Barta's bound for the Heisenberg model on a 14-site fragment of the honeycomb lattice

For 14 spins 1/2, H = Σ Sᵢ·Sⱼ over 14 bonds: 1–2, 2–5, 3–4, 3–6, 5–6, 5–7, 6–8, 7–9, 8–10, 9–10, 9–11, 10–12, 11–14, 12–13. Bound the lowest energy E with total Sᶻ = 0, and the step from E to the lowest energy with Sᶻ = 1.

Bounds are rounded outwards (lower ones down, upper ones up) unless marked “about”. Errors and the step's range come from the printed bounds.

Rotating the sublattice {1,3,5,8,9,12,14} by π about z (Marshall) makes every exchange element −1/2, so E ≥ min Hψ/ψ for any ψ > 0 on the 3432 configurations with 7 spins down. By Lieb–Mattis the ground state has spin (7 − 7)/2 = 0, so E is its energy. If a counts antiparallel bonds, ψ = 1 has Hψ/ψ = 3.5 − a. As a is at most 14 and averages 14×2×7×7/(14×13) = 98/13, −10.5 ≤ E ≤ −4.038.

Take ψ = tᵃ with t = 1.36. Exchanging an antiparallel bond's spins adds −½t^(the change in a) to the diagonal energy. The worst configuration at each a:
a | configurations | down spins of the worst | Hψ/ψ
14 | 2 | {2,4,6,7,10,11,13} | −3.5 − ½(4t⁻¹ + 8t⁻³ + 2t⁻⁴) ≥ −6.854
13 | 8 | {1,3,5,8,9,11,12} | −3 − ½(t + 4t⁻¹ + t⁻² + 6t⁻³ + t⁻⁴) ≥ −6.760
12 | 32 | {1,3,5,7,8,11,12} | −2.5 − ½(t + 8t⁻¹ + t⁻² + 2t⁻³) ≥ −6.790
11 | 128 | {2,4,6,7,8,11,13} | −2 − ½(t³ + t + 6t⁻¹ + t⁻² + 2t⁻³) ≥ −6.812
10 | 322 | {1,3,5,6,9,11,12} | −1.5 − ½(t³ + 2t + 1 + 6t⁻¹) ≥ −6.824
9 | 528 | {1,3,6,7,8,11,13} | −1 − ½(t³ + t² + 3t + 4t⁻¹) ≥ −6.694
8 | 700 | {1,3,6,7,9,11,13} | −0.5 − ½(t⁴ + 6t + 1) ≥ −6.791
7 | 744 | {1,2,3,9,10,11,12} | −½(3t³ + 3t + t⁻¹) ≥ −6.181
6 | 518 | {1,2,4,8,9,10,11} | 0.5 − ½(4t³ + 2t) ≥ −5.891
5 | 280 | {3,4,7,9,10,11,12} | 1 − ½(3t³ + 2t) ≥ −4.134
4 | 156 | {3…7,12,13} | 1.5 − ½(4t³) ≥ −3.531
3 | 8 | {1,2,3,5,6,7,8} | 2 − ½(2t³ + t) ≥ −1.196
2 | 6 | {3,4,6,8,10,12,13} | 2.5 − ½(2t⁴) ≥ −0.922
So E ≥ −6.854. Raising t worsens the row a = 10, and lowering it a = 14. Numerically, those values of a hold 21% and 8.3% of the true state's weight.

For comparison, H is the sum of the stars of 1, 2 and 3 bonds around {1,3,5,8,9,12,14}, with the minima −(1 + 2)/4, −(2 + 2)/4 and −(3 + 2)/4, so E ≥ −2×0.75 − 3×1 − 2×1.25 = −7.

The eigenvector certifies −6.25001 ≤ E ≤ −6.25000. Barta's and Rayleigh's bounds, each optimized, with parameters counted after symmetry and errors relative to that upper end:
  tᵃ (1 parameter): −6.833 (9.3%) and −5.764 (7.8%)
  a factor per bond (4 parameters): −6.677 (6.8%) and −6.136 (1.8%)
  + pairs at distance 2 (9 parameters): −6.598 (5.6%) and −6.183 (1.1%)
  + all pairs (24 parameters, 0.1 s): −6.373 (2.0%) and −6.2430 (0.11%)
Rayleigh's best t is about 1.677, and at its unrounded value Barta's bound is about −10.8.

With 6 spins down, such functions give [−6.044, −5.822]. So by them alone the singlet–triplet gap lies between −6.044 + 6.243 = 0.199 and −5.822 + 6.373 = 0.551. That sector's eigenvector certifies [−5.84129, −5.84128], and the two eigenvectors narrow the difference to [0.40871, 0.40873].